A lower bound worked in full for HOF⁺ with O–F at 1.5 Å, (3e, 3o)

The model geometry is Cs, with these bond lengths in Å: O–F 1.28; O–H 1.02. Angle: H–O–F 105°. From there O–F is set to 1.5 Å, the pieces moving rigidly. H is the Coulomb Hamiltonian of 3 electrons in the 3 natural orbitals of a ²A″ CASSCF/def2-SVP solution, with 7 inner orbitals (6 a′, 1 a″) kept full.

Orbitals (Cs labels; main atomic weights):
1 (a′): σ(O–F); O 2p 50%, F 2p 46%
2 (a″): O 2pπ
3 (a′): σ*(O–F); F 2p 52%, O 2p 41%

With E_pq = Σ_σ a†_pσ a_qσ, and leaving out the constant energy of the nuclei and inner orbitals, H = Σ h_pq E_pq + ½ Σ (pq|rs)(E_pq E_rs − δ_qr E_ps). The integrals below, rounded to whole millihartrees (mEh), define this finite model, whose lower bounds say nothing about the continuum. Those not related to them by permutation symmetry are zero.
h₁₁ = −2311, h₂₂ = −2279, h₃₃ = −1924, h₁₃ = −219
(11|11) = 650, (22|22) = 851, (33|33) = 756, (11|22) = 574, (11|33) = 688, (22|33) = 594
(12|12) = 24, (13|13) = 276, (23|23) = 28
(11|13) = 3, (12|23) = 23, (13|22) = 217, (13|33) = −27

Enclose its lowest doublet energy E by a trial state and a certificate short enough to check.

Energy bounds are rounded outwards (lower ones down, upper ones up), and floors on eigenvalues and the certificate's constant are rounded down. Gaps come from the printed energies.

The determinant Φ with occupations |210⟩ has E₀ = 2h₁₁ + h₂₂ + (11|11) + 2(11|22) − (12|12) = −5127. These orthogonal functions have its spin:
E₃₁²Φ/2, with coupling to Φ (13|13) = 276, lies −2h₁₁ + 2h₃₃ − (11|11) + (33|33) − 2(11|22) + 2(22|33) + (12|12) − (23|23) = 916 above it
E₃₂E₂₁Φ, with squared norm 2 and coupling to Φ h₁₃ + (11|13) + (12|23) + (13|22) = 24
On Φ and these, H − E₀ has the lower triangle [0; 276, 916; 24, −75, 694]. The coefficients 1, −0.28, −0.05 give E ≤ −5127 − 85.5106/1.0834 ≤ −5205.92. Full CI, which is numerically exact, gives E ≤ −5207.752, so the correlation energy E₀ − E is 80.752 mEh.

On 3 electrons, H is a sum over pairs of K = (h + h′)/2 + v, where h and h′ act on the pair's two electrons and v is their repulsion. A doublet has on average 1.5 singlet and 1.5 triplet pairs. Each costs at least K's lowest eigenvalue for its spin (the D condition). The normalized pair 11 has 2×(−2311)/2 + 650 = −1661.0, and 12 has (−2311 − 2279)/2 + 574 ± 24. Here are K's blocks, as rounded lower triangles, each with a floor on its eigenvalues that was proved by exact elimination.
Singlet 11, 13, 22, 33: [−1661.0; −150.6, −1153.5; 24.0, 32.5, −1428.0; 276.0, −193.0, 28.0, −1168.0] ≥ −1791.3
Singlet 12, 23: [−1697.0; 130.5, −1479.5] ≥ −1758.2
Triplet 12, 23: [−1745.0; −84.5, −1535.5] ≥ −1774.9
Triplet 13: −1705.5
So E ≥ −1.5×1791.3 − 1.5×1774.9 = −5349.3, a gap of 175% of the correlation energy.

Holes give the Q condition. The full shell has the Fock elements F₁₁ = −2311 + 650 + 2×574 − 24 + 2×688 − 276 = 563, F₂₂ = −2279 + 851 + 2×574 − 24 + 2×594 − 28 = 856, F₃₃ = −1924 + 756 + 2×688 − 276 + 2×594 − 28 = 1092 and F₁₃ = 168, and the energy tr(h + F) = −4003. Its 3 holes have −F for h and the same repulsion, and form 1.5 singlet and 1.5 triplet pairs.
Singlet 11, 13, 22, 33: [87.0; −114.6, 136.5; 24.0, 32.5, −5.0; 276.0, −157.0, 28.0, −336.0] ≥ −487.1
Singlet 12, 23: [−111.5; 156.0, −352.0] ≥ −428.8
Triplet 12, 23: [−159.5; −110.0, −408.0] ≥ −449.7
Triplet 13: −415.5
So E ≥ −4003 − 1.5×487.1 − 1.5×449.7 = −5408.2, a gap of 248%.

Subtracting squares first does better. Let γ_pq = ⟨E_pq⟩ and Γ_pq,rs = Σ_στ ⟨a†_pσ a†_qτ a_sτ a_rσ⟩ = Γ_qp,sr = Γ_rs,pq in a real state, so that ⟨H⟩ = Σ h_pq γ_pq + ½ Σ (pr|qs) Γ_pq,rs. ‖B‖² is ⟨B†B⟩ summed over any spin components, P†_pq = a†_p↑a†_q↓ + a†_q↑a†_p↓ (one term if p = q), and σ_pq = a†_p σ a_q with Pauli's matrices.
s₁ = ‖P†₁₃ − 0.78P†₁₁ − 0.23P†₃₃‖² = 2.6613 − 1.6084γ₁₁ − 1.0529γ₃₃ + 2.02γ₁₃ + 0.3042Γ₁₁,₁₁ + Γ₁₃,₁₃ + Γ₁₃,₃₁ + 0.02645Γ₃₃,₃₃ − 1.56Γ₁₁,₁₃ + 0.1794Γ₁₁,₃₃ − 0.46Γ₁₃,₃₃
s₂ = ‖σ₁₃ − 0.27σ₃₁ − 0.13σ₂₂‖² = 0.2187γ₁₁ + 0.0507γ₂₂ + 3γ₃₃ − 2.1458Γ₁₃,₁₃ − 1.0729Γ₁₃,₃₁ − 0.0507Γ₂₂,₂₂ + 1.62Γ₁₁,₃₃ + 0.3796Γ₁₂,₂₃ + 0.1898Γ₁₂,₃₂
s₃ = ‖P†₂₂ + 0.16P†₁₁‖² = 1.0256 − 0.0256γ₁₁ − γ₂₂ + 0.0128Γ₁₁,₁₁ + 0.5Γ₂₂,₂₂ + 0.16Γ₁₁,₂₂

In ⟨H⟩ − 188.4s₁ − 112.2s₂ − 89.4s₃, these coefficients change:
constant: −2.6613×188.4 − 1.0256×89.4 ≥ −593.08
γ₁₁: −2311 + 1.6084×188.4 − 0.2187×112.2 + 0.0256×89.4 ≈ −2030.23
γ₂₂: −2279 − 0.0507×112.2 + 89.4 ≈ −2195.29
γ₃₃: −1924 + 1.0529×188.4 − 3×112.2 ≈ −2062.23
γ₁₃: −438 − 2.02×188.4 ≈ −818.57
Γ₁₁,₁₁: 325 − 0.3042×188.4 − 0.0128×89.4 ≈ 266.54
Γ₁₃,₁₃: 688 − 188.4 + 2.1458×112.2 ≈ 740.36
Γ₁₃,₃₁: 276 − 188.4 + 1.0729×112.2 ≈ 207.98
Γ₂₂,₂₂: 425.5 + 0.0507×112.2 − 0.5×89.4 ≈ 386.49
Γ₃₃,₃₃: 378 − 0.02645×188.4 ≈ 373.02
Γ₁₁,₁₃: 6 + 1.56×188.4 ≈ 299.9
Γ₁₁,₂₂: 24 − 0.16×89.4 ≈ 9.7
Γ₁₁,₃₃: 276 − 0.1794×188.4 − 1.62×112.2 ≈ 60.44
Γ₁₂,₂₃: 46 − 0.3796×112.2 ≈ 3.41
Γ₁₂,₃₂: 434 − 0.1898×112.2 ≈ 412.7
Γ₁₃,₃₃: −54 + 0.46×188.4 ≈ 32.66
Sharing each, unrounded, among its equal moments gives new integrals, and a new K.
Singlet 11, 13, 22, 33: [−1497.14; −77.34, −1097.89; 9.70, 32.53, −1422.31; 60.44, −266.31, 28.00, −1316.20] ≥ −1516.02
Singlet 12, 23: [−1514.76; 3.41, −1506.76] ≥ −1516.02
Triplet 12, 23: [−1562.76; −0.01, −1562.76] ≥ −1562.77
Triplet 13: at least −1513.86
So E ≥ −593.08 − 1.5×1516.02 − 1.5×1562.77 ≥ −5211.27, a gap of 4.4%, and with the short trial state −5211.27 ≤ E ≤ −5205.92.

What each square buys, with the weights optimized afresh each time:
square | E ≥ with those up to it | E ≥ with all but it
s₁ | −5256.6 | −5340.6
s₂ | −5233.5 | −5256.6
s₃ | −5211.3 | −5233.5

A semidefinite program over all squares of aa, a†a† and a†a (DQG) certifies −5209.696 (a gap of 2.4%, in 0.01 s). Adding T1 and T2′, the sums of two squares of cubic operators whose three-electron terms cancel, gives −5207.753 (exact but for rounding).